Stretching zero-point energy of fluoromethyl isothiocyanate

Consider the 6 bonds of fluoromethyl isothiocyanate (SMILES FCN=C=S), with the dihedral F–C–N–C near 0°, leaving out all other motion: 1 is C–F (1.371 Å, a = 2.1 Å⁻¹); 2 is C–N (1.413 Å, a = 1.98 Å⁻¹); 3 is C–N (1.202 Å, a = 2.09 Å⁻¹); 4 is C–S (1.577 Å, a = 1.94 Å⁻¹); 5 and 6 are C–H (1.104 Å, a = 1.97 Å⁻¹). With Δrᵢ a bond's extension and aᵢ its Morse parameter, let xᵢ = aᵢΔrᵢ ∈ ℝ, pᵢ = −i∂/∂xᵢ and yᵢ = 1 − exp(−xᵢ). Wilson's kinetic matrix and B3LYP/def2-SVP force constants, rounded and without couplings under 0.4%, give symmetric matrices g and f. In cm⁻¹, H = p·gp + y·fy, with

p·gp = 10.11p₁² + 10.23p₂² + 11.39p₃² + 7.272p₄² + 70.37(p₅² + p₆²) − 4.355p₁p₂ − 3.714(p₁p₅ + p₁p₆) − 8.239p₂p₃ − 3.612(p₂p₅ + p₂p₆) − 11.36p₃p₄ − 3.578p₅p₆,
y·fy = 32920y₁² + 37250y₂² + 91900y₃² + 50280y₄² + 33530(y₅² + y₆²) + 9718y₁y₂ − 2164y₁y₃ + 1730y₁y₄ + 2643(y₁y₅ + y₁y₆) + 1958y₂y₃ − 1976y₂y₄ + 2833(y₂y₅ + y₂y₆) + 10870y₃y₄ − 518.5(y₃y₅ + y₃y₆) + 792.5y₅y₆.

Bound its lowest eigenvalue E. All claims are about this model, not about experiment.

Bounds, including any figure marked "at least", are rounded outwards (lower ones down, upper ones up); within lower bounds, ε and d·η/2 are rounded up. The percentages below come from the printed numbers.

Uncoupled, each bond would be a Morse oscillator with energy √(gᵢᵢfᵢᵢ) − gᵢᵢ/4, in all 574.379 + 614.749 + 1020.256 + 602.861 + 2·1518.476 = 5849.197. Since |2gᵢⱼpᵢpⱼ| ≤ ε(gᵢᵢpᵢ² + gⱼⱼpⱼ²) for ε = |gᵢⱼ|/√(gᵢᵢgⱼⱼ), and likewise for f, paying for the cross terms leaves the shares (0.645, 0.267, −0.007, 0.375, 0.836, 0.836) of the gᵢᵢ and (0.739, 0.739, 0.873, 0.875, 0.902, 0.902) of the fᵢᵢ. With a share that is negative, this way of separating the bonds gives no useful bound.

Completing a square with any vector field F(x) gives p·gp ≥ div F − F·g⁻¹F. Take F = N(y − η) for a matrix N with diagonal d, so that div F = Σdᵢ(1 − yᵢ), and put η = f⁻¹d/2. What remains is a quadratic form, and

E ≥ tr N − d·η/2 whenever f − Nᵀg⁻¹N ⪰ 0.

For N = diag(471.4, 339.9, 469.3, 286.1, 1457.6, 1457.6) that matrix has the pivots 9120, 21100, 39300, 16900, 1850, 0.393, and E ≥ 4481.9 − 33.48. The choice N = √(gf) makes the matrix vanish. Its trace is half the sum of the harmonic frequencies 751.1, 1108.5, 1245.3, 2183.0, 3042.8, 3092.5, which before their rounding is at least 5711.56. It has d = (562.77, 579.11, 969.07, 531.99, 1534.31, 1534.31) and η = (0.00603, 0.00529, 0.00513, 0.00474, 0.0222, 0.0222), whose unrounded values give d·η/2 ≤ 41.03.

From above, take the product of exp(−bᵢ(1 − mᵢ)xᵢ + bᵢyᵢ), with b = (57.06, 60.34, 89.82, 83.15, 21.83, 21.83) and means ⟨y⟩ = m = (0.00616, 0.0058, 0.00538, 0.00544, 0.0222, 0.0222). Its energy is 2905.05 (kinetic) + 2904.96 (variances) + 42.07 (m·fm). Ritz's method multiplies it by polynomials in y. Each distance below is to the best opposite bound, 5670.53 or 5671.11, relative to the anharmonic correction 41.03.

method | bound | distance | time
N diagonal | ≥ 4448.42 | 2980% | 30 ms
N on bonds that meet (22 entries) | ≥ 5559.4 | 272% | 40 ms
N full (36 entries) | ≥ 5670.53 | 1.4% | 20 ms
degree 0 (1 function) | ≤ 5852.1 | 443% | 40 ms
degree 2 (28 functions) | ≤ 5694.0 | 57% | 40 ms
degree 4 (210 functions) | ≤ 5674.4 | 9.4% | 60 ms
degree 6 (924 functions) | ≤ 5671.6 | 2.6% | 80 ms
degree 8 (3003 functions) | ≤ 5671.11 | 1.4% | 200 ms

So 5670.53 ≤ E ≤ 5671.11 for fluoromethyl isothiocyanate, and the uncoupled value is too high by at least 170.

Forcing some entries of N to zero, and maximizing its trace again, shows what the 5 kinds of pair with the largest |NᵢⱼNⱼᵢ| are worth; the loss is the fall in the lower bound. Couplings are relative to the geometric mean of the diagonal, and the correlation of the y's is the Ritz state's.

pairs | bonds | in g | in f | correlation | loss
(3,4) | C–N, C–S | −0.624 | 0.080 | −0.384 | 470
(2,3) | C–N, C–N | −0.382 | 0.017 | −0.219 | 270
(2,4) | C–N, C–S | 0 | −0.023 | −0.044 | 62
(1,2) | C–F, C–N | −0.214 | 0.139 | −0.183 | 42
(1,3) | C–F, C–N | 0 | −0.020 | 0.008 | 12

For other masses, recalculate the full N, and the Ritz value at degree 8 with b and m adapted to the new g. A deuteron on bond 5 makes g₅₅ = 37.94 and 5267.44 ≤ E ≤ 5268.03.

Gaps and ratios use the printed bounds unless stated. Intermediate decimals and uncertified values are each rounded from full precision. The final lower bound is that of the full N, kept to eight decimals.